Diffusion coefficient of an exclusion process with longer or concerted jumps

Each site of an infinite chain is empty (0) or holds a particle (1). Strings of adjacent sites change at these rates:
0100 ⇌ 0010: 2 both ways
0101 ⇌ 0011: 1 both ways
1100 ⇌ 1010: 1 both ways
1101 ⇌ 1011: 1 both ways
1010 ⇌ 0101: 2 both ways
110 ⇌ 011: 1 both ways
In equilibrium the sites are independent, and 0, 1 have probabilities 1/3, 2/3. Particles are conserved, so there is no gap: if nothing else is conserved, hydrodynamics predicts that a wave of small wave number k relaxes at the rate Dk². Bound the Green–Kubo coefficient D.

Bounds are rounded outwards (lower ones down, upper ones up). Percentages come from the printed bounds, and the one after “at least” is rounded down.

The density is 2/3, and the particle number's variance per site is χ = 2/9. By the Varadhan–Spohn formula, Dχ is the infimum of ΣPc(d + δG)². The sum is over the forward moves, of probability P, rate c and particle displacement d, and δG is the change in any weighted count G of local patterns. G = 0 gives Dχ ≤ (2/81)(2) + (4/81) + (4/81) + (8/81) + (4/81)(2)(4) + (4/27)(4) = 100/81, so D ≤ 50/9.

Upper bounds. Let N count a pattern, with * for any site. Scaling one count optimally removes b²/A, where b = ΣPc·d·δG and A = ΣPc·δG². For G = N(1*11) − N(11*1), the flux Pc, in units of 1/19683, splits by (d, δG) as (1, −1): 960, (1, 0): 2724, (1, 1): 960, (1, 2): 216, (2, −2): 16, (2, −1): 368, (2, 0): 3324, (2, 1): 1040, (2, 2): 112. The distinct gains from a pattern of up to 4 sites that contains no 0, alone or less its mirror image:
G | b | A | D ≤
N(1*11) | 40/729 | 536/2187 | 5.501
N(1*11) − N(11*1) | 80/729 | 1568/6561 | 5.329

Lower bounds. Take other reversible rates a, of either sign, on the same moves, such that forward minus backward rates in a window equal h(window less its last site) − h(window less its first). Then ΣPa·δG = 0 for every G, and Cauchy–Schwarz gives Dχ ≥ (ΣPad)²/Σ(Pa²/c).
With each rule padded to 4 sites (an odd extra site goes on the right), take a = −1 for 0100→0010, 4 for 0101→0011, 4 for 1100→1010, 2 for 1101→1011, 7 for 1010→0101, 5 for 1100→0110, 5 for 1101→0111. Then h = −[*1*] + 5[*11] + 2[1*1] + 10[11*] − 7[111], where brackets test a pattern. So Dχ ≥ (74/27)²/(559/81), and D ≥ 4.898.
With each rule padded to 6 sites (an odd extra site goes on the right), take a = 5 for 001000→000100, 2 for 001001→000101, 2 for 101000→100100, −1 for 101001→100101, 7 for 001010→000110, 8 for 001011→000111, 4 for 101010→100110, 5 for 101011→100111, 7 for 011000→010100, 4 for 011001→010101, 8 for 111000→110100, 5 for 111001→110101, 2 for 011010→010110, 3 for 011011→010111, 3 for 111010→110110, 4 for 111011→110111, 10 for 010100→001010, 12 for 010101→001011, 12 for 110100→101010, 14 for 110101→101011, 9 for 011000→001100, 9 for 011001→001101, 8 for 011010→001110, 8 for 011011→001111, 8 for 111000→101100, 8 for 111001→101101, 7 for 111010→101110, 7 for 111011→101111. Then h = 5[**1**] − 3[**1*1] + 2[**11*] + 4[**111] + 3[*1**1] + 5[*1*1*] − 2[*1*11] + 11[*11**] − 7[*111*] − 2[*1111] + 3[1**1*] − 3[1*1**] − 2[1*1*1] + [1*11*] + 2[1*111] − 2[11*1*] − 2[11*11] + 3[111**] + 2[111*1] − 2[1111*]. So Dχ ≥ (1078/243)²/(12665/729), and D ≥ 5.097.

Optimizing over all patterns, or all such rates, within a window:
sites | independent choices of a | D ≥ | D ≤ | seconds
2 | – | – | 5.556 | 0.01
3 | – | – | 5.556 | <0.01
4 | 4 | 4.901 | 5.329 | 0.01
5 | – | – | 5.311 | 0.02
6 | 11 | 5.104 | 5.306 | 0.2
7 | – | – | 5.303 | 0.5
8 | 37 | 5.246 | 5.303 | 2
10 | 139 | 5.290 | – | 2

So 5.290 ≤ D ≤ 5.303, a width of 0.25% of the upper bound. The uncorrelated estimate G = 0 is too high by at least 4.7%. With the same rates at other densities (a on 8 sites, G on 7):
density | bound from G = 0 | D ≥ | D ≤
2/11 | 3.587 | 3.440 | 3.463
2/5 | 4.880 | 4.496 | 4.569
6/7 | 5.429 | 5.342 | 5.356
18/19 | 5.192 | 5.177 | 5.180